TE gap above band 6 of a hexagonal photonic crystal of round holes, with plane group p3

Light in the plane of an infinite crystal obeys −∇·(∇H/ε) = (2πν)² H, for the field perpendicular to the plane, where ν is 1 over the vacuum wavelength. The cell is spanned by two unit vectors 120° apart. With centres in fractional coordinates, ε = 1 in discs of radius 0.16 centred at (0.15, 0.35), (0.2, 0.85) and (0.65, 0.8); and ε = 16 elsewhere. Bound max ν₆(k) and min ν₇(k) over the Brillouin zone.

Bounds, including that on |k|, are rounded outwards (lower ones down, upper ones up). So are the percentages that bound gap/midgap, which come from the printed bounds on ν.

Wave vectors are listed in the reciprocal basis, so exp(2πi G·r) is periodic for integers G = (h, j), and |G|² = (4/3)[h² + hj + j²]. The discs fill f = 3×π×0.16²/(√3/2) ≈ 0.2786 of the cell. So 1/ε has mean 0.3237 and Fourier coefficients (15/16) × f F S, where F = 2J₁(x)/x at x = 2π|G| × radius, and S is the mean of exp(−2πi G·r) over the centres. These are the first few, with each entry calculated from unrounded values:

G | G² | x | F | S | coefficient
(1, 0) | 4/3 | 1.16 | 0.841 | 0.103 − 0.317i | 0.0226 − 0.0696i
(1, 1) | 4 | 2.01 | 0.573 | −0.333 − 0.206i | −0.0499 − 0.0308i
(2, 0) | 16/3 | 2.32 | 0.462 | −0.476 − 0.830i | −0.0574 − 0.1001i
(1, 2) | 28/3 | 3.07 | 0.203 | 0.466 + 0.132i | 0.0247 + 0.0070i
(2, 1) | 28/3 | 3.07 | 0.203 | 0.074 − 0.260i | 0.0039 − 0.0138i
(3, 0) | 12 | 3.48 | 0.083 | −0.270 + 0.196i | −0.0059 + 0.0043i
(2, 2) | 16 | 4.02 | −0.037 | 0.873 | −0.0084

Write [g] for a function's matrix in the kept plane waves. Ritz's method, with [1/ε], gives upper bounds. By Cauchy–Schwarz, multiplication by a positive g is at least the operator that is [1/g]⁻¹ on those waves and 0 on the rest. Apply that to g = 1/ε − 1/c, with a constant c > 16. The omitted waves then decouple and see ε = c. So replacing [1/ε] by 1/c + [1/g]⁻¹ gives lower bounds, so long as each omitted wave has |k + G|² ≥ cν².

Symmetry and time reversal leave 1/6 of the zone, a triangle with corners Γ = (0, 0), K′ = (2/3, −1/3) and K = (1/3, 1/3). There |k| ≤ 0.667, so c = (least omitted |G| − 0.667)²/0.57², rounded down, serves up to ν = 0.57. The usual inverse rule, [ε]⁻¹, is the limit c → ∞, which has no such guarantee. Where a coarse search puts the edges:

waves | next G² | c | ν₆ at M = (1/2, 0) | ν₇ at Γ | ν₇ by the inverse rule | time
19 | 28/3 | 17.5 | [0.393, 0.613] | [0.319, 0.854] | 0.489 | 6 ms
61 | 76/3 | 58.6 | [0.442, 0.490] | [0.488, 0.648] | 0.502 | 16 ms
199 | 76 | 199 | [0.448, 0.468] | [0.501, 0.565] | 0.503 | 0.2 s
595 | 676/3 | 633 | [0.449, 0.460] | [0.504, 0.540] | 0.505 | 2.3 s

With 595 waves, the symmetry points and corners have:

k | vacuum ν² | ν₆ | ν₇
Γ | 0, 4/3 (×6) | [0.392, 0.405] | [0.504, 0.540]
M = (1/2, 0) | 1/3 (×2), 1 (×2), 7/3 (×4) | [0.449, 0.460] | [0.519, 0.539]
K′ | 4/9 (×3), 16/9 (×3), 28/9 (×6) | [0.437, 0.450] | [0.531, 0.549]

The quadratic form is convex in k. So on a triangle, the top Ritz value in the centre's six lowest states is greatest at a corner, and bounds ν₆ from above. Five triangles give ν₆ ≤ 0.488:

corners | its ν there
Γ, (1/3, −1/6), (1/6, 1/6) | 0.407, 0.453, 0.453
(1/6, 1/6), (1/3, −1/6), (1/3, 1/12) | 0.449, 0.453, 0.460
(1/6, 1/6), (1/3, 1/12), K | 0.459, 0.458, 0.471
(1/3, −1/6), (1/2, 0), K | 0.467, 0.466, 0.488
(1/3, −1/6), K′, (1/2, 0) | 0.468, 0.465, 0.473

For ν₇, take the lower-bound form, replace it by its tangent in k at the centre, and add a large penalty, of rank six, on its own six lowest states there. The least eigenvalue is then at most ν₇², and concave in k, so it's least at a corner. Five triangles give ν₇ ≥ 0.491:

corners | its ν there
Γ, (1/3, −1/6), (1/6, 1/6) | 0.491, 0.517, 0.519
(1/6, 1/6), (1/3, −1/6), (1/3, 1/12) | 0.523, 0.516, 0.521
(1/6, 1/6), (1/3, 1/12), K | 0.519, 0.523, 0.513
(1/3, −1/6), (1/2, 0), K | 0.505, 0.511, 0.502
(1/3, −1/6), K′, (1/2, 0) | 0.516, 0.518, 0.508

Now bisect the worst cell repeatedly, each half keeping its parent's bound if that is better.

triangles | max ν₆ ≤ | min ν₇ ≥ | gap/midgap ≥ | time
1 + 1 | 0.529 | 0.450 | not proved | 1.3 s
5 + 5 | 0.488 | 0.491 | 0.6% | 9.5 s
20 + 20 | 0.463 | 0.504 | 8.4% | 37 s
80 + 20 | 0.460 | 0.504 | 9.1% | 55 s

So 0.460 < ν < 0.504 has no TE mode. Conversely ν₆ ≥ 0.449 at M = (1/2, 0) and ν₇ ≤ 0.539 there too, which encloses both edges and limits the ratio to 18.3%. Before rounding, the cutoff's uncertainty in those two levels makes up 67% of the enclosures' combined width. The Ritz states of ν₆ at M = (1/2, 0) and ν₇ at Γ hold 96% and 78% of their electric energy where ε = 16.

With 301 waves and other sizes:

radius | max ν₆ | min ν₇
0.13 | [0.422, 0.434] | [0.417, 0.453]
0.15 | [0.438, 0.453] | [0.470, 0.517]
0.17 | [0.459, 0.477] | [0.537, 0.595]
0.19 | [0.484, 0.504] | [0.579, 0.611]